Weighted Anderson clusters for the spin-(1, ½, ½, 5/2) Heisenberg orthogonal-dimer chain

Each cell n ∈ ℤ has spins aₙ, bₙ, cₙ and dₙ of lengths 1, ½, ½ and 5/2 (ħ = 1), and

H = Σₙ [aₙ·bₙ + aₙ·cₙ + bₙ·dₙ + cₙ·dₙ + 0.5 (bₙ·cₙ + dₙ·aₙ₊₁)].

Bound the ground-state energy per cell, e, by sharing each coupling among its copies in a finite cluster, equally and then optimally.

Gaps come from the printed, rounded bounds.

If the translates of K add up to H, then e is at least K's lowest level. All bounds are verified and rounded outwards. On the consecutive sites d₁, a₂, b₂, c₂, d₂ (written d₁…d₂), equal shares give

K = a₂·b₂ + a₂·c₂ + b₂·d₂ + c₂·d₂ + (1/2) (b₂·c₂ + d₁·a₂).

For total spin 0, with d₁ + a₂ and d₁ + a₂ + b₂ of lengths (3/2, 2), (5/2, 2), (5/2, 3) or (7/2, 3), the matrix is [[−229/40, 7√14/30, 7√10/30, 0], [7√14/30, −37/30, −43√35/840, 5√7/21], [7√10/30, −43√35/840, −95/84, 5√5/21], [0, 5√7/21, 5√5/21, 145/56]]. The lowest sectors of K begin at −6.019 for total spin 0 (4 multiplets), −5.938 for 1 (10), −5.761 for 2 (12) and −5.441 for 3 (12). So e ≥ −6.019.

On d₁…a₃, equal shares give

K = a₂·b₂ + a₂·c₂ + b₂·d₂ + c₂·d₂ + (1/2) b₂·c₂ + (1/4) (d₁·a₂ + d₂·a₃).

The lowest sectors of K begin at −5.430 for total spin 0 (10 multiplets), −5.9683 for 1 (26), −5.789 for 2 (34) and −5.455 for 3 (35). So e ≥ −5.969.

The lowest multiplet has ⟨d₁·a₂⟩ = −3.17 and ⟨d₂·a₃⟩ = −3.42. To first order, moving part of a positive coupling to a copy with a higher mean raises the level. Optimizing and rounding gives

K = a₂·b₂ + a₂·c₂ + b₂·d₂ + c₂·d₂ + 0.5 b₂·c₂ + 0.4 d₁·a₂ + 0.1 d₂·a₃.

The lowest sectors of K begin at −5.730 for total spin 0, −5.946 for 1, −5.765 for 2 and −5.471 for 3. So e ≥ −5.946.

Matrix-product states of bond dimension χ give e ≤ −5.530 (χ = 2), −5.791 (χ = 4), −5.830 (χ = 8), −5.836 (χ = 16), −5.838 (χ = 32) and −5.839 (χ = 48). For 9 of the 17 clusters tried, picked by their results, the table has the lower bound with equal shares, that level's total spin, and the bound with optimized shares. A gap is the distance to −5.839 as a fraction of |e| ≈ 5.839.

cluster | spins | states | equal shares | total spin | gap | optimized | gap | time
d₁…d₂ | 5 | 432 | −6.019 | 0 | 3.1% | −6.019 | 3.1% | 0.01 s
b₁…c₂ | 6 | 288 | −6.290 | 3/2 | 7.7% | −6.290 | 7.7% | 0.01 s
a₁…b₂ | 6 | 432 | −6.016 | 2 | 3.0% | −6.000 | 2.8% | 0.03 s
c₁…d₂ | 6 | 864 | −6.031 | ½ | 3.3% | −5.985 | 2.5% | 0.04 s
d₁…a₃ | 6 | 1296 | −5.969 | 1 | 2.2% | −5.946 | 1.8% | 0.03 s
b₁…d₂ | 7 | 1728 | −6.026 | 1 | 3.2% | −5.946 | 1.8% | 0.05 s
a₁…d₂ | 8 | 5184 | −5.979 | 0 | 2.4% | −5.946 | 1.8% | 0.2 s
a₁…a₃ | 9 | 15552 | −5.970 | 1 | 2.2% | −5.908 | 1.2% | 0.5 s
b₁…c₃ | 10 | 20736 | −6.089 | 1 | 4.3% | −5.915 | 1.3% | 0.8 s

So −5.908 ≤ e ≤ −5.839. The lower bound comes from the row a₁…a₃, whose shares are listed below. The cluster b₁…c₂, which cuts a₁·b₁, a₁·c₁ on the left and b₂·d₂, c₂·d₂ on the right, leaves an optimized gap of 0.451, which is 4.2 times the 0.107 of d₁…a₃, which cuts b₁·d₁, c₁·d₁ on the left and a₃·b₃, a₃·c₃ on the right.

On a₁…a₃, the rounded shares below, listed from left to right, prove e ≥ −5.908. At the optimum, some state of the lowest level gives all copies of a term one mean. The means are uncertified.

term | copies' means at equal shares | new shares | common mean at the optimum | trial state
aₙ·bₙ | −0.65, −0.55 | 0.23, 0.77 | −0.567 | −0.546
aₙ·cₙ | −0.65, −0.55 | 0.23, 0.77 | −0.567 | −0.546
bₙ·dₙ | −1.58, −1.65 | 0.38, 0.62 | −1.643 | −1.642
cₙ·dₙ | −1.58, −1.65 | 0.38, 0.62 | −1.643 | −1.642
bₙ·cₙ | 0.25, 0.25 | 0.25, 0.25 | 0.250 | 0.250
dₙ·aₙ₊₁ | −3.19, −3.47 | 0.44, 0.06 | −3.226 | −3.175

With coupling J on bₙ·cₙ and dₙ·aₙ₊₁, the cluster d₁…a₃ has these rounded best shares. The upper bounds use χ ≤ 16.

J | equal-share bound | shares of dₙ·aₙ₊₁ | e ≥ | e ≤
0.25 | −5.218 | 0.2, 0.05 | −5.206 | −5.126
0.75 | −6.736 | 0.6, 0.15 | −6.705 | −6.581
1 | −7.514 | 0.75, 0.25 | −7.479 | −7.344
1.5 | −9.086 | 1.25, 0.25 | −9.042 | −8.903